Weighted clusters for the spin-1/2 J–Q model on the square-octagon lattice with the short diagonals of its octagons, J = (1, 1, 1), Q = 0.5

Spins 1/2 sit on the infinite square-octagon lattice with the short diagonals of its octagons. Its 2D cell has four sites (A1 to A4), and A4(1,0) is A4 shifted by (1,0) cells. Each cell's 14 bonds form three symmetry classes:
class 1, J₁ = 1: A1–A2, A1–A4(1,0), A2–A3, A3–A4(1,0) (making squares)
class 2, J₂ = 1: A1–A3(0,−1), A2–A4 (making dimers)
class 3, J₃ = 1: A1–A2(1,0), A1–A2(0,−1), A1–A4, A1–A4(1,−1), A2–A3(−1,0), A2–A3(0,−1), A3–A4, A3–A4(1,1) (short diagonals, making separate nets)
H = Σ J Sᵢ·Sⱼ − Q Σ R counts each bond once, with Q = 0.5 and ħ = 1. Each cell has a term R on the rings A1–A2(0,−1)–A3(−1,−1)–A4 and A1–A2(1,0)–A3(1,−1)–A4(1,−1). On a ring 1–2–3–4, R = Π₁₂Π₃₄ + Π₁₄Π₂₃, with the singlet projector Πᵢⱼ = 1/4 − Sᵢ·Sⱼ. Bound the ground-state energy per site, e.

Bounds are rounded outwards (lower ones down, upper ones up). Unless stated otherwise, gaps and percentages come from the printed numbers.

Let c₁, c₂, c₃ be the means of ⟨S·S⟩ over each class and r that of ⟨R⟩ over the rings. Then e = c₁ + 0.5 c₂ + 2c₃ − 0.25 r. One bond has S·S = −3/4, 1/4 at total spin 0, 1, with levels −0.75, 0.25. R lies between 0 and 3/2. Term by term, e ≥ −4 × 0.75 = −3.0000.

Any state bounds e from above. These repeat a unit along the given cell vectors, perhaps with commuting or disjoint gates on top, so that interval arithmetic can evaluate them on the infinite lattice.
optimized unit | repeated by | e ≤
four unentangled spins | (1,0) (0,1) | −0.75 + 10⁻⁶
one 16-site cluster | (2,−2) (1,1) | −0.8821
one 16-site cluster joined by four 4-site gates | (2,−2) (1,1) | −0.9479

For Anderson's cluster bound, spread one cell's total couplings, 4 for c₁, 2 for c₂, 8 for c₃ and −1 for r, over the matching terms in a cluster, to make an operator W. Averaged over its symmetry copies, ⟨W⟩ = 4e in the ground state, so e ≥ λ/4 for its lowest eigenvalue λ. The weights can be tuned, and other terms added with weights that cancel over equivalent places, since neither changes that average. These are six of 35 clusters tried with tuned weights, each the best trade-off of bound and simplicity in its size range, except V, picked as a weaker contrast:
I, a class-3 square with three of its 16 neighbours: A1, A4, A3(−1,−1), A2(0,−1), A1(−1,0), A2, A3(0,−1)
II, a class-3 bond with seven of its eleven neighbours: A1, A2(1,0), A4(1,0), A3, A3(0,−1), A2, A4, A4(1,−1), A3(1,−1)
III, A1 with its seven neighbours and three further sites: A1, A3(0,−1), A2, A4(1,0), A3, A4, A2(1,0), A2(0,−1), A4(1,−1), A3(1,−1), A3(−1,−1)
IV, A1 with its seven neighbours and five further sites: A1, A3(0,−1), A2, A4(1,0), A3, A4, A2(1,0), A2(0,−1), A4(1,−1), A4(0,−1), A2(1,−1), A1(1,0), A1(−1,0)
V, a square with eight of its 14 neighbours and one further site: A1, A2, A3, A2(1,0), A4(1,0), A4, A1(0,1), A3(0,−1), A4(1,1), A4(1,−1), A1(1,1), A3(1,−1), A4(2,0)
VI, a class-3 square with twelve of its 16 neighbours: A1, A4, A3, A2(1,0), A2, A4(1,0), A1(0,1), A3(0,−1), A2(0,1), A2(0,−1), A4(1,1), A4(1,−1), A1(1,1), A1(−1,1), A3(1,−1), A3(−1,−1)

The table has certified lower bounds on e, with the number of free weights in brackets. The gap is from a row's best bound to the best trial state's energy, relative to 0.9167, that state's depth below the infinite-temperature energy −0.03125.
cluster | sites | bonds by class | equal weights | tuned weights | added pair terms | added four-site terms | gap | seconds
I | 7 | 3+3+6 | −1.4292 | −1.4235 (9) | −1.4235 (15) | −1.4235 (82) | 52% | 0.1
II | 9 | 5+3+9 | −1.3344 | −1.1618 (14) | −1.1587 (22) | −1.1540 (107) | 22% | 3
III | 11 | 6+3+12 | −1.2556 | −1.0638 (8) | −1.0608 (16) | −1.0592 (85) | 12% | 9
IV | 13 | 8+5+14 | −1.1866 | −1.0618 (11) | −1.0494 (26) | not run | 11% | 3
V | 13 | 6+4+16 | −1.2010 | −1.1296 (11) | −1.1087 (27) | not run | 18% | 3
VI | 16 | 8+4+20 | −1.1936 | −1.0542 (6) | −1.0390 (18) | not run | 9.9% | 27
On VI, tuned weights close 57% of the gap from −1.1936 and added pair terms 6.2%. The 11 sites of III beat the 13 of V by 0.0495.

Number the sites of III from 1 to 11. Each row's terms share its weight evenly.
for | terms | equal weight | mean in a ground state of that W | tuned weight
c₁ | 1–3, 1–4 | 4/3 | −0.204 | 3.98
c₁ | 2–8, 2–9 | 4/3 | −0.258 | 0.02
c₁ | 3–5, 4–5 | 4/3 | −0.401 | 0
c₂ | 1–2 | 2/3 | 0.174 | 0.03
c₂ | 3–6, 4–7 | 4/3 | 0.135 | 1.97
c₃ | 1–6, 1–7 | 4/3 | −0.328 | 4.65
c₃ | 1–8, 1–9 | 4/3 | −0.339 | 4.59
c₃ | 2–3, 2–4 | 4/3 | −0.431 | 0.01
c₃ | 5–6, 5–7 | 4/3 | −0.259 | 0.01
c₃ | 6–11, 7–10 | 4/3 | −0.516 | −0.75
c₃ | 8–11, 9–10 | 4/3 | −0.454 | −0.51
r | 1–7–10–9, 1–8–11–6 | −1 | 1.066 | −1
Equal weights let c₃ be −0.516 on 6–11 but −0.259 on the equivalent 5–6. Tuning gives these two terms the weights −0.38 and 0.0050, and both means become −0.347 in a mixture of the tuned W's lowest states. For total Sᶻ = 1/2, 3/2, 5/2, 7/2, 9/2, W's lowest levels are −4.2553, −4.2547, −4.2495, −4.2426, −4.2159, and no other sector goes below the least of them. With these rounded weights, interval Cholesky factorization proves W ≥ −4.2553, so e ≥ −1.0639. The table's −1.0638 comes from a separate certificate, with the weights tuned to seven decimals.

That optimum still tells apart operators that the lattice makes equivalent. Added terms equalize the sets (a) and (b) in turn, each the best of up to four tried, using two of the eight further free weights.
set | added terms | mean just before its turn | weight
(a) | S·S on 1–10, 1–11 | 0.218 | −1.185
(a) | S·S on 6–8, 7–9 | 0.244 | 1.185
(b) | S·S on 2–10, 2–11 | 0.212 | −0.583
(b) | S·S on 3–8, 4–9 | 0.235 | 0.583
The twelve earlier weights are now 4.087, −0.086, −0.001, 0.252, 1.748, 4.754, 4.667, 0.011, 0.001, −0.735, −0.698, −1. With this rounding, W ≥ −4.2470, so e ≥ −1.0618, a gain of 0.0021. With unrounded weights, the two steps bring 67% and 33% of the gain. The table's −1.0608 comes from a separate certificate, with all 16 free weights tuned to seven decimals.

The best lower bound is the table's entry for VI with added pair terms, whose certificate isn't printed. So −1.0390 ≤ e ≤ −0.9479, which is 0.1979 to 0.2890 below the unentangled state's −0.75. Diagonalizing 20 sites with periods (2,−1) (1,2) gives an uncertified −1.0227.
uncertified mean | optimum of cluster VI | best trial state | difference × coefficient in e
c₁ | −0.2759 | −0.2379 | 0.0380
c₂ | 0.2101 | 0.2007 | −0.0047
c₃ | −0.3376 | −0.3185 | 0.0382
r | 0.7712 | 0.6932 | 0.0195
The last column adds up to 0.0910, which differs from cluster VI's gap of 0.0911 owing to rounding.

Retuning cluster IV, without added terms, at other values of Q gives these bounds, beside its uncertified means:
Q | e ≥ | c₁ | c₂ | c₃ | r
−0.1 | −0.8361 | −0.32 | 0.20 | −0.33 | 0.68
0.1 | −0.9069 | −0.30 | 0.20 | −0.34 | 0.74
0.3 | −0.9826 | −0.28 | 0.19 | −0.34 | 0.78
0.7 | −1.1438 | −0.24 | 0.18 | −0.35 | 0.83
0.9 | −1.2279 | −0.23 | 0.17 | −0.35 | 0.85
1.3 | −1.4002 | −0.20 | 0.15 | −0.35 | 0.87
Used as a trial state at another Q, the original ground state has energy e + (−0.5 r)(Q − 0.5), which can't be below that row's bound. Since e ≤ −0.9479, Q = 1.3 gives r ≤ (−1.4002 + 0.9479)/(−0.4) ≤ 1.131 and Q = −0.1 gives r ≥ (−0.8361 + 0.9479)/0.3 ≥ 0.372.